The scattering length of the potential e^(−r⁴) in the s wave, bounded by its Born series

In the continuum in three dimensions, H = −∇² + g v(r) (ħ = 1, mass ½), with v(r) = e^(−r⁴). At zero energy and ℓ = 0 the radial function R approaches 1 − a/r. How tightly do N Born terms confine a at g = −2.3 and g = 4, and what changes with ℓ = 1?

Bounds are rounded outwards (lower ones down, upper ones up), as is the limit on the eigenvalues x, but coefficients in formulas go to the nearest. Percentages, except shares of μ, come from the printed numbers.

In the Born series a = m₀g − m₁g² + m₂g³ − …, each order inserts v and the zero-energy Green function 1/max(r, s) once more. Piecewise Taylor polynomials enclose these nested integrals in 0.3 s:

m₀ = ∫ r² v dr ≈ 0.3063542
m₁ ≈ 0.1028398, m₂ ≈ 0.03544727, m₃ ≈ 0.01225097, m₄ ≈ 0.004235419, m₅ ≈ 0.001464331

These are moments of a positive measure μ on the eigenvalues x of the Birman–Schwinger kernel K = √v (−∇²)⁻¹ √v, and a = ∫ g dμ/(1 + gx). Here Tr K = √π/4 ≈ 0.44311 and Tr K² ≈ 0.12187, which exceeds each x², so 0 < x < 1/2.8. For g > −2.8, Jensen's inequality for dμ shows that 0.306354g/(1 + 0.335689g) is below a for repulsion and above it for attraction. For x dμ it gives a ≤ 0.306354g − 0.102840g²/(1 + 0.344684g). For (1 − 2.8x)dμ, whose mean is (m₁ − 2.8m₂)/(m₀ − 2.8m₁) ≈ 0.194939, it gives a ≥ 0.0405195g/(1 + 0.194939g) + 0.265835g/(1 + 5g/14). With m₀m₂ − m₁² ≈ 0.00028340, m₀m₃ − m₁m₂ ≈ 0.00010775 and m₁m₃ − m₂² ≈ 3.3781×10⁻⁶, the two-point Gauss rule sharpens the first formula to (0.306354g + 0.0136340g²)/(1 + 0.380193g + 0.0119199g²). Decimals are shown rounded, while these formulas, the Born sums and the bounds use unrounded ones. The tables use such rules for N moments, fixing nodes at the ends of the range as needed (Radau, Lobatto), and gaps are relative to a as found by direct integration.

At g = −2.3 the sector has no bound state, since 2.3 < 2.8:
N | Born sum | lower | upper | gap
1 | −0.7046 | −3.95 | −0.70 | 97%
2 | −1.249 | −3.76 | −3.09 | 20%
3 | −1.680 | −3.60 | −3.329 | 8.1%
4 | −2.023 | −3.424 | −3.35339 | 2.1%
5 | −2.295 | −3.3556 | −3.353785 | 0.054%
6 | −2.512 | −3.353849 | −3.35379719 | 0.0015%
Direct integration (uncertified) gives −3.35379731, so the four-term sum misses by 40% and the Gauss rule by 0.012%.

At g = 4 the series diverges, its radius being below m₀/m₁ ≈ 2.979:
N | Born sum | lower | upper | gap
1 | 1.225 | 0.504 | 1.226 | 136%
2 | −0.4200 | 0.5230 | 0.548 | 4.7%
3 | 1.849 | 0.5289 | 0.5337 | 0.90%
4 | −1.288 | 0.532386 | 0.53306 | 0.13%
5 | 3.049 | 0.532398 | 0.5324150 | 0.0032%
Direct integration (uncertified) gives 0.5324137, so the upper bound has 96% of the slack at N = 4.

With ℓ = 1, R approaches r − a/r²:
m₀ = ∫ r⁴ v dr/3 ≈ 0.07553354
m₁ ≈ 0.005122533, m₂ ≈ 0.0004003195, m₃ ≈ 0.00003221514
Now Tr K = √π/12 ≈ 0.14770 and Tr K² ≈ 0.0073904, so 0 < x < 1/11.6. For g > −11.6, 0.0245887g/(1 + 0.0297184g) + 0.0509448g/(1 + 5g/58) ≤ a ≤ 0.0755335g − 0.00512253g²/(1 + 0.0781487g). At g = −2.3 that is −0.206855 ≤ a ≤ −0.206763, around the integrated −0.20680429, a gap of 0.044% instead of 8.1%. The Gauss rule (0.0755335g + 0.00210871g²)/(1 + 0.0957355g + 0.00119270g²) gives a ≤ −0.20680372. Numerically, the largest x is 1/12.30 instead of 1/2.892, and its share of μ 79% instead of 97%.